Weighted cluster bounds for the extended Hubbard model on the simple hexagonal lattice at n = 3/4

Spin-½ electrons move on an infinite three-dimensional lattice. The bond vectors, in the lattice basis, are of two types:
  α: (1,0,0), (0,1,0), (1,1,0)
  β (between layers): (0,0,1)
Each site has eight bonds.

  H = Σ_bonds [−t T_ij + V n_i n_j] + Σ_sites U d_i,

with T_ij = Σ_σ (c†_iσ c_jσ + h.c.), n_i = n_i↑ + n_i↓ and d_i = n_i↑ n_i↓. Here t = 1, V = 1 and U = 4. There are n = 3/4 electrons per site, and e is the ground-state energy per site. How well do clusters of 2 to 9 sites bound e from below?

Bounds are rounded outwards (lower ones down, upper ones up), and levels are rounded down unless marked “about”. Unless stated otherwise, gaps and percentages come from the printed numbers.

Single bonds. Sharing each site's terms equally among its bonds writes H − μ Σ n_i, with μ = −2.1, as a sum of two-site operators h.
  α, 3 per cell: h = −T_12 + n_1 n_2 + 0.5(d_1 + d_2) + 0.2625(n_1 + n_2). Its covalent and even ionic singlets form [[1.525, −2], [−2, 1.025]]. With N = 0 to 4 electrons the lowest levels are 0, −0.7375, 1.275 − 0.25√65 ≥ −0.7406, 2.2875 and 6.05.
  β, 1 per cell: the same h as α.
A cell has ⟨Σ n_i⟩ = 0.75, so e ≥ 3 × (−0.7406) − 0.7406 − 2.1 × 0.75 = −4.5374.

Upper bounds come from trial states. Uncorrelated sites, filled at random so as to minimize just the on-site terms, have energy 2.25. A Hartree–Fock state with no appreciable local spins and about equal densities on all sites gives e ≤ 0.3892. Separate rods holding 5/8 of the bonds, in matrix-product states of bond dimension 50, give e ≤ 0.8418. A gap is the distance from a lower bound to 0.3892, relative to the energy 2.25 − 0.3892 = 1.8608 gained over the uncorrelated sites.

Anderson's clusters. Averaging a ground state over the lattice's symmetries keeps its energy and gives equivalent terms equal means. So if a cluster operator h has the same total coefficient, for each type of term, as one cell of H − μ Σ n_i, then e − 0.75μ = ⟨h⟩, which is at least the lowest level λ of h over all sectors of particle number and Sᶻ. Each bound has its own best μ, and a cluster's means refer to a mixture of the lowest states of h with the right density. The table gives the lower bound on e when each total is shared equally, and when the shares are optimized. Sites are named by position, so 100 is the site at (1,0,0).
row | sites | shape | bonds | largest sector | equal weights | optimized | gap | seconds
(a) | 000 001 010 | path | 1α 1β | 9 | −4.1683 | −3.9121 | 231% | <0.1
(b) | 000 001 010 011 | 4-ring | 2α 2β | 36 | −3.2808 | −3.2808 | 197% | <0.1
(c) | 000 001 010 110 | triangle, one dangling site | 3α 1β | 36 | −2.8857 | −2.2980 | 144% | 0.1
(d) | 000 001 010 011 110 | triangle, 4-ring | 4α 2β | 100 | −2.5878 | −2.0445 | 131% | 0.2
(e) | 000 001 010 100 110 | two triangles, one dangling site | 5α 1β | 100 | −2.0669 | −1.5009 | 102% | 0.2
(f) | 000 001 010 011 110 111 | two triangles, three 4-rings | 6α 3β | 400 | −1.7596 | −1.7596 | 115% | 0.3
(g) | 001 010 011 021 111 121 | three triangles, one dangling site | 7α 1β | 400 | −1.8799 | −1.1716 | 84% | 0.8
(h) | 000 001 010 011 100 110 111 | three triangles, three 4-rings | 8α 3β | 1225 | −1.5614 | −1.0920 | 80% | 3
(i) | 001 011 101 110 111 121 211 | four triangles, one dangling site | 9α 1β | 1225 | −1.8421 | −0.9256 | 71% | 3
(j) | 000 001 010 011 100 101 110 111 | four triangles, five 4-rings | 10α 4β | 4900 | −1.4368 | −1.0412 | 77% | 5
(k) | 001 011 101 110 111 121 211 221 | six triangles, one dangling site | 12α 1β | 4900 | −1.5742 | −0.7340 | 60% | 8
(l) | 001 011 101 110 111 112 121 211 221 | six triangles, two dangling sites | 12α 2β | 15876 | −1.3720 | −0.3863 | 42% | 50
With equal weights (i) and (k) each lose to some smaller cluster. Optimized, (g) with 6 sites beats every equal-weight row. At equal size, optimized (g) beats (f), (i) beats (h) and (k) beats (j) despite having fewer bonds.

Number the sites as listed, from 1. Row (a) has bonds α 13, β 12. Its optimized weights, at μ = 2.12, round to
  h = −3 T_13 − T_12 + 3.35 d_1 + 0.65 d_3 + 3 n_1 n_3 + n_1 n_2 − 0.94 n_1 − 1.04 n_2 − 0.14 n_3.
With 0, 1, 2, … electrons the lowest levels are about 0.00, −3.78, −5.501, −5.504, −5.44, 3.65, 15.76. The proved minimum gives e ≥ −5.5041 + 2.12 × 0.75 = −3.9141. A separate certificate, not shown, has less rounded coefficients, and its own minimum over all particle numbers gives −3.9121.

Row (e) has bonds α 13 14 15 35 45, β 12. Its optimized weights, at μ = 6.35, round to
  h = −1.74(T_13 + T_14)/2 − 0.68 T_15 − 0.58(T_35 + T_45)/2 − T_12 + 2.93 d_1 + 0.24 d_2 + 0.45(d_3 + d_4)/2 + 0.38 d_5 + 1.31(n_1 n_3 + n_1 n_4)/2 + 1.17 n_1 n_5 + 0.52(n_3 n_5 + n_4 n_5)/2 + n_1 n_2 − 2.79 n_1 − 0.5 n_2 − 1.52(n_3 + n_4)/2 − 1.54 n_5.
The levels are about 0.00, −3.88, −6.248, −6.264, −6.263, −6.263, −6.262, −5.88, −5.32, −0.28, 7.30. The proved minimum gives e ≥ −6.2641 + 6.35 × 0.75 = −1.5016. A separate certificate with less rounded coefficients gives −1.5009.

Row (g) has bonds α 13 15 34 35 36 46 56, β 23. Its optimized weights, at μ = 6.1, round to
  h = −1.41(T_13 + T_34)/2 − 0.1(T_15 + T_46)/2 − 1.39(T_35 + T_36)/2 − 0.1 T_56 − T_23 + 0.42(d_1 + d_4)/2 + 0.41 d_2 + 2.6 d_3 + 0.57(d_5 + d_6)/2 + 1.1(n_1 n_3 + n_3 n_4)/2 + 0.36(n_1 n_5 + n_4 n_6)/2 + 1.42(n_3 n_5 + n_3 n_6)/2 + 0.12 n_5 n_6 + n_2 n_3 − 1.16(n_1 + n_4)/2 − 0.73 n_2 − 2.5 n_3 − 1.71(n_5 + n_6)/2.
The levels are about 0.00, −3.57, −5.732, −5.745, −5.746, −5.749, −5.749, −5.703, −5.64, −5.46, −5.15, 0.19, 7.80. The proved minimum gives e ≥ −5.7489 + 6.1 × 0.75 = −1.1739. A separate certificate with less rounded coefficients gives −1.1716.

Row (k) has bonds α 12 13 15 25 26 35 37 56 57 58 68 78, β 45. In its certificate, at μ = 6.16, h is the sum over rows of the coefficient times the average of the operators.
operators | equal share | mean at equal shares (uncertified) | optimized coefficient, rounded
T_ij on α bonds, total −3:
  T_12, T_13, T_26, T_37, T_68, T_78 | 1/2 | 0.98 | −0.08
  T_15, T_25, T_35, T_56, T_57, T_58 | 1/2 | 0.39 | −2.92
d_i, total 4:
  d_1, d_2, d_3, d_6, d_7, d_8 | 3/4 | 0.11 | 0.85
  d_4 | 1/8 | 0.20 | 0.51
  d_5 | 1/8 | 0.06 | 2.64
n_i n_j on α bonds, total 3:
  n_1 n_2, n_1 n_3, n_2 n_6, n_3 n_7, n_6 n_8, n_7 n_8 | 1/2 | 0.39 | 0.44
  n_1 n_5, n_2 n_5, n_3 n_5, n_5 n_6, n_5 n_7, n_5 n_8 | 1/2 | 0.32 | 2.56
n_i, total −6.16:
  n_1, n_2, n_3, n_6, n_7, n_8 | 3/4 | 0.75 | −2.84
  n_4 | 1/8 | 1.02 | −0.76
  n_5 | 1/8 | 0.45 | −2.56
The terms that leave no choice add −T_45 + n_4 n_5.
The levels are about 0.00, −3.42, −5.347, −5.339, −5.353, −5.353, −5.354, −5.353, −5.355, −5.356, −5.335, −5.328, −5.28, −5.20, −5.13, 0.10, 7.68. The proved minimum gives e ≥ −5.3562 + 6.16 × 0.75 = −0.7362. A separate certificate with less rounded coefficients gives −0.7340. Equal weights let ⟨T_12⟩ exceed ⟨T_15⟩ by 0.59, and the optimum brings both to about 0.59.

Reweighting (k) gains 0.8402, or 43% of its gap at equal weights. By the unrounded bounds of separate runs, reweighting only T_ij gives 68% of that gain, only n_i gives 16%, only d_i gives 5% and only n_i n_j gives 1%. Reweighting all but T_ij gives 39%, all but n_i gives 71%, all but d_i gives 77% and all but n_i n_j gives 71%.

The gap 1.1232 of (k) splits among the terms of H by the difference of their uncertified means:
term | coefficient per site | mean in the bound | in the best trial state | part of the gap
T_ij on α bonds | −3 | 0.5858 | 0.6237 | −0.114
T_ij on β bonds | −1 | 1.2084 | 0.3876 | 0.821
d_i | 4 | 0.1288 | 0.1406 | 0.047
n_i n_j on α bonds | 3 | 0.4663 | 0.5139 | 0.143
n_i n_j on β bonds | 1 | 0.3176 | 0.5437 | 0.226

Result: −0.3863 ≤ e ≤ 0.3892, a gap of 42%. The lower bound comes from row (l), by a separate certificate that is not shown.